12 + 6 unequal charges on the sphere S² with the Coulomb repulsion 1/r

18 classical particles lie on the unit sphere in ℝ³: 12 of kind A with charge q = 1 and 6 of kind B with charge q = 6. A pair at chord distance r has the energy qq′ times 1/r. Enclose the lowest total energy E₀.

Bounds are rounded outwards (lower ones down, upper ones up). Unless stated otherwise, gaps come from the printed bounds, and shares of the gap are rounded so that they add up.

With t = x·y = 1 − r²/2, two unit charges have f(t) = 1/(2 − 2t)^(1/2). The zonal polynomials of S² are P₁ = t, P₂ = (3t² − 1)/2, P₃ = (5t³ − 3t)/2, P₄ = (35t⁴ − 30t² + 3)/8, … By the addition theorem, Σ_ij z_i z_j P_k(t_ij) ≥ 0 for any weights z.

First take z = q. Then any h = Σ c_k P_k ≤ f with c₁, c₂, … ≥ 0 gives E₀ ≥ [2304c₀ − 228h(1)]/2, as Σq = 48 and Σq² = 228. That is the Delsarte–Yudin problem for M = 192/19 ≈ 10.105 equal particles. If their low multipoles vanished, a particle's partners would have Σ t^j = M⟨t^j⟩ − 1, with the uniform average ⟨t^j⟩, that is −1, 2.3684, −1, 1.0211, −1, … The best h of degree m touches f at the nodes t of their Gauss or Radau rule, with weights w, and proves 114 Σ w f. The table uses the unrounded t and w.
m | t (w) | f(t) | lower bound
1 | −0.110 (9.11) | 0.6712 | 696.7
2 | −1 (2.17), 0.169 (6.93) | 0.5000, 0.7756 | 736.8
3 | −0.665 (4.06), 0.337 (5.04) | 0.5480, 0.8685 | 753.1
4 | −1 (0.59), −0.549 (3.85), 0.364 (4.67) | 0.5000, 0.5682, 0.8869 | 754.8

A single h touches f at the same t for all pairs, whatever their charges. Instead give pairs of the kinds a and b their own h_ab = c_ab + Σ G_k[a, b] P_k ≤ f. If the matrices G_k are positive semidefinite, each multipole term T_k = ½ Σ_ij q_i q_j G_k[a_i, a_j] P_k(t_ij) is nonnegative, and E is a constant plus Σ_pairs qq′(f − h_ab) + Σ T_k. A certificate of degree 4, checked in interval arithmetic, is
h_AA = 0.84929 + 0.6466 P₁ + 0.4529 P₂ + 0.3101 P₃ + 0.1545 P₄
h_AB = 0.83771 + 0.5431 P₁ + 0.3046 P₂ + 0.1376 P₃ + 0.0383 P₄
h_BB = 0.80503 + 0.4562 P₁ + 0.2049 P₂ + 0.0636 P₃ + 0.0095 P₄
The G_k pass an exact positivity test, with determinants 2.1×10⁻⁵, 1.8×10⁻⁵, 0.00079, 8.6×10⁻⁷. The constant is qq′c_ab for each pair, less ½q² Σ_k G_k[a, a] for each particle:
E₀ ≥ 66 × 0.84929 + 432 × 0.83771 + 540 × 0.80503 − 6 × 1.5641 − 108 × 0.7342 = 763.98186.

Semidefinite programs give the best certificates. The middle columns are the dual optimum's nearest shell with at least 0.05 partners, as t (partners), and are uncertified.
degree | A around A | A around B | B around B | lower bound | seconds
1 | 0.056 (11) | −0.053 (12) | −0.175 (5) | 697.9 | 0.07
2 | 0.404 (9.56) | 0.25 (8.53) | 0.06 (4.01) | 739.6 | 0.1
4 | 0.744 (4.99) | 0.489 (5.32) | 0.172 (3.24) | 764.00 | 0.1
5 | 0.796 (3.63) | 0.508 (5.45) | 0.152 (3.27) | 765.87 | 0.1
7 | 0.82 (1.8) | 0.561 (5.63) | 0.176 (2.36) | 767.798 | 0.2
12 | 0.814 (1.53) | 0.577 (5.5) | 0.192 (1.92) | 768.193 | 0.5
20 | 0.814 (1.53) | 0.577 (5.49) | 0.192 (1.93) | 768.194 | 1.1

The best of 800 numerical descents (point group C2v) has its nearest pairs in these ranges (up to four in a row).
pairs | t (partners) | energy of all such pairs
A around A | 0.83 to 0.79 (1.83), 0.62 (0.17), 0.35 to 0.33 (1.33), 0.14 to 0.12 (1.67) | 54.609
A around B | 0.62 to 0.56 (5), 0.13 to 0.11 (1), 0.04 (0.33), −0.06 (0.67) | 349.786
B around B | 0.2 to 0.19 (2), −0.07 (0.33), −0.23 (1.33), −0.31 (0.33) | 364.047
So 768.194 ≤ E₀ ≤ 768.442. Relative to the correlation energy (the 269.6 saved over random positions), the gap is 5.1% with a single h of degree 4, and with matrices 26% at degree 1, 11% at 2, 1.6% at 4, 0.95% at 5, 0.24% at 7, 0.092% at 12 and 0.092% at 20.

From unrounded values, the last gap comes from f − h on AB pairs (19%), T₁ (16%), T₇ (12%), f − h on BB pairs (10%) and other terms, each no larger (43% in all). In the degree-20 certificate, the top eigenvectors of G₁, G₂, …, times the charges, weight a B 4.75, 3.62, 2.37, 1.13, 0.003, −0.92, −1.46, −1.34 times as much as an A, against the charge ratio 6.